Delsarte–Yudin bounds for 40 axes on ℝP² with the Riesz repulsion 1/r⁵

N = 40 undirected axes in ℝ³ act as classical particles. Two at an angle θ have the distance r = sin θ. The energy E sums 1/r⁵ over all 780 pairs, and E₀ is its minimum.

Bounds are rounded outwards (lower ones down, upper ones up). Gaps come from the printed bounds, and shares of the gap are rounded so that they add up.

With t = cos²θ, a pair has f(t) = 1/(1 − t)^(5/2). The zonal polynomials of ℝP² are P₁ = (3t − 1)/2, P₂ = (35t² − 30t + 3)/8, P₃ = (231t³ − 315t² + 105t − 5)/16, P₄ = (6435t⁴ − 12012t³ + 6930t² − 1260t + 35)/128, P₅ = (46189t⁵ − 109395t⁴ + 90090t³ − 30030t² + 3465t − 63)/256, … By the addition theorem, each structure factor S_k = 1 + (1/20) Σ_pairs P_k(t) is a sum of squares. For h = Σ c_k P_k,
E = 800 c₀ − 20 h(1) + Σ_pairs (f − h) + 20 Σ_(k≥1) c_k S_k,
so E₀ ≥ 800 c₀ − 20 h(1) if h ≤ f and c₁, c₂, … ≥ 0.

Where should h touch f? The uniform moments are ⟨t^j⟩ = 1/3, 1/5, 1/7, 1/9, 1/11, 1/13, 1/15, 1/17, … If S₁ to S_m vanished, a particle's 39 partners would have Σ t^j = 40⟨t^j⟩ − 1 = 37/3, 7, 33/7, 31/9, 29/11, 27/13, 5/3, 23/17, … up to j = m. Rule m, the Gauss or Radau quadrature for these sums, puts w partners at each root t of a polynomial. As f's derivatives are nonnegative, its Hermite interpolant there is an h ≤ f. Each has c_k ≥ 0, and proves E₀ ≥ 20 Σ w f. The last column is the rule's own 1 + Σ w P_(m+1)(t), which no real configuration can make negative. All entries are calculated from the unrounded t and w.
m | polynomial | t (w) | f(t) | lower bound | S_(m+1)
1 | 117t − 37 | 0.316 (39) | 2.587 | 2017 | −14
2 | t(37t − 21) | 0 (17.27), 21/37 (21.73) | 1.000, 8.132 | 3879 | −11
3 | 119t² − 96t + 9 | 0.108 (25.26), 0.698 (13.74) | 1.332, 20.02 | 6176 | −8.6
4 | t(189t² − 196t + 39) | 0 (10.94), 0.268 (18.46), 0.769 (9.6) | 1.000, 2.185, 38.80 | 8473 | −6.7
5 | 1155t³ − 1449t² + 441t − 19 | 0.051 (17.79), 0.397 (13.87), 0.806 (7.34) | 1.141, 3.539, 60.57 | 10273 | −4.7
6 | t(8151t³ − 11781t² + 4725t − 455) | 0 (7.72), 0.141 (14.22), 0.480 (10.86), 0.824 (6.2) | 1.000, 1.463, 5.131, 77.14 | 11253 | −1.9
7 | 3861t⁴ − 6006t³ + 2772t² − 378t + 7 | 0.022 (11.86), 0.197 (11.61), 0.509 (9.61), 0.828 (5.92) | 1.057, 1.730, 5.905, 81.81 | 11468 | 3.6
At m = 8, the rule has a root outside (0, 1). Rule 7 has S₉ = 6.7, S₁₀ = −5.1, S₁₁ = 1.9, S₁₂ = −0.076, S₁₃ = 0.93.

For an explicit h of degree 4, round the nodes to 0, 0.25, 0.25, 0.75, 0.75 (doubled where h is tangent). Calculated unrounded and shown to 4 decimals, f's divided differences are
order 0: 1, 2.0528, 2.0528, 32, 32
order 1: 4.2112, 6.8427, 59.8944, 320
order 2: 10.5259, 106.1035, 520.2112
order 3: 127.4368, 828.2155
order 4: 934.3716
h = 1 + 4.2112t + 10.5259t(t − 0.25) + 127.4368t(t − 0.25)² + 934.3716t(t − 0.25)²(t − 0.75)
= 1 − 34.2541t + 355.595t² − 1040.5277t³ + 934.3716t⁴
= 15.8732 + 62.3956 P₁ + 70.5938 P₂ + 48.7365 P₃ + 18.5858 P₄.
Here f − h = t(t − 0.25)²(t − 0.75)² f⁽⁵⁾(ξ)/120 ≥ 0, h(1) = 216.185 and E₀ ≥ 8374.

Rule 7 violates S₁₀ ≥ 0. Linear programs go further, with h ≤ f proved in interval arithmetic.
degree | k > 7 held at S_k ≈ 0 | nearest shells t (w) with w ≥ 0.01, uncertified | lower bound | next S_k ≤ −0.002 (k ≤ 24) | seconds
10 | 10 | 0.228 (9.4), 0.515 (9.19), 0.829 (5.87) | 11493 | S₁₁ = −4.1 | 0.06
11 | 10, 11 | 0.312 (5.4), 0.528 (8.17), 0.83 (5.81) | 11524 | S₁₂ = −3.1 | 0.1
12 | 10, 11, 12 | 0.402 (5.35), 0.551 (6.1), 0.83 (5.75) | 11551 | S₁₃ = −1.8 | 0.07
13 | 10, 11, 12, 13 | 0.443 (6.39), 0.573 (4.33), 0.831 (5.71) | 11564 | S₁₆ = −1.3 | 0.09
24 | 10, 11, 12, 13, 16, 19, 20, 21, 24 | 0.447 (6.45), 0.575 (4.18), 0.831 (5.71) | 11565 | – | 0.1

The best of 1000 numerical descents has, numerically, the point group D4h and 9 kinds of site, with t from 0 to 0.854. Its verified energy gives 11565 ≤ E₀ ≤ 11775. Relative to the upper bound, the gap is 83% at degree 1, 67% at 2, 48% at 3, 28% at 4, 13% at 5, 4.4% at 6, 2.6% at 7, 2.4% at 10, 2.1% at 11, 1.9% at 12, 1.8% at 13 and 1.8% at 24.

Of the remaining gap of 210, Σ (f − h) supplies 60.2% (all shares are uncertified, and from unrounded values). Here the trial's pairs are assigned to the relaxed optimum's nearest shell in t, for the first 7 of 9:
r | partners, relaxed | partners, trial | share of gap
0.411 | 5.71 | 5.9 | 56.2%
0.652 | 4.18 | 3.8 | 3.5%
0.744 | 6.45 | 6.6 | 0.4%
0.881 | 4.95 | 2.8 | 0.1%
0.903 | 2.32 | 5.7 | under 0.1%
0.947 | 6.52 | 4.8 | under 0.1%
0.976 | 1.12 | 2.3 | under 0.1%
The S_k supply 39.8%, with 10.8% from those that the next table leaves out. Forbidding P_k at degree 24 adds the last column to the relative gap. A 0 means zero within the solvers' tolerance.
k | c_k | relaxed S_k | trial S_k | share of gap | loss
1 | 146 | 0 | 4.7×10⁻⁵ | under 0.1% | 90%
2 | 193 | 0 | 0.00059 | 1.1% | 77%
4 | 134 | 0 | 0.0047 | 6.1% | 39%
5 | 79.4 | 0 | 0.0033 | 2.5% | 22%
6 | 35.0 | 0 | 0.023 | 7.8% | 9.6%
7 | 9.18 | 0 | 0.080 | 7.0% | 1.8%
8 | 0 | 4.9 | 5.1 | 0% | 0
9 | 0 | 2.3 | 1.5 | 0% | 0
10 | 2.00 | 0 | 0.24 | 4.5% | 0.53%

No slack term can exceed the gap, so a ground state has every r ≥ 0.28 (by interval bounds on the last f − h; the trial's least is 0.382) and S₁ ≤ 210/(20c₁) ≤ 0.072.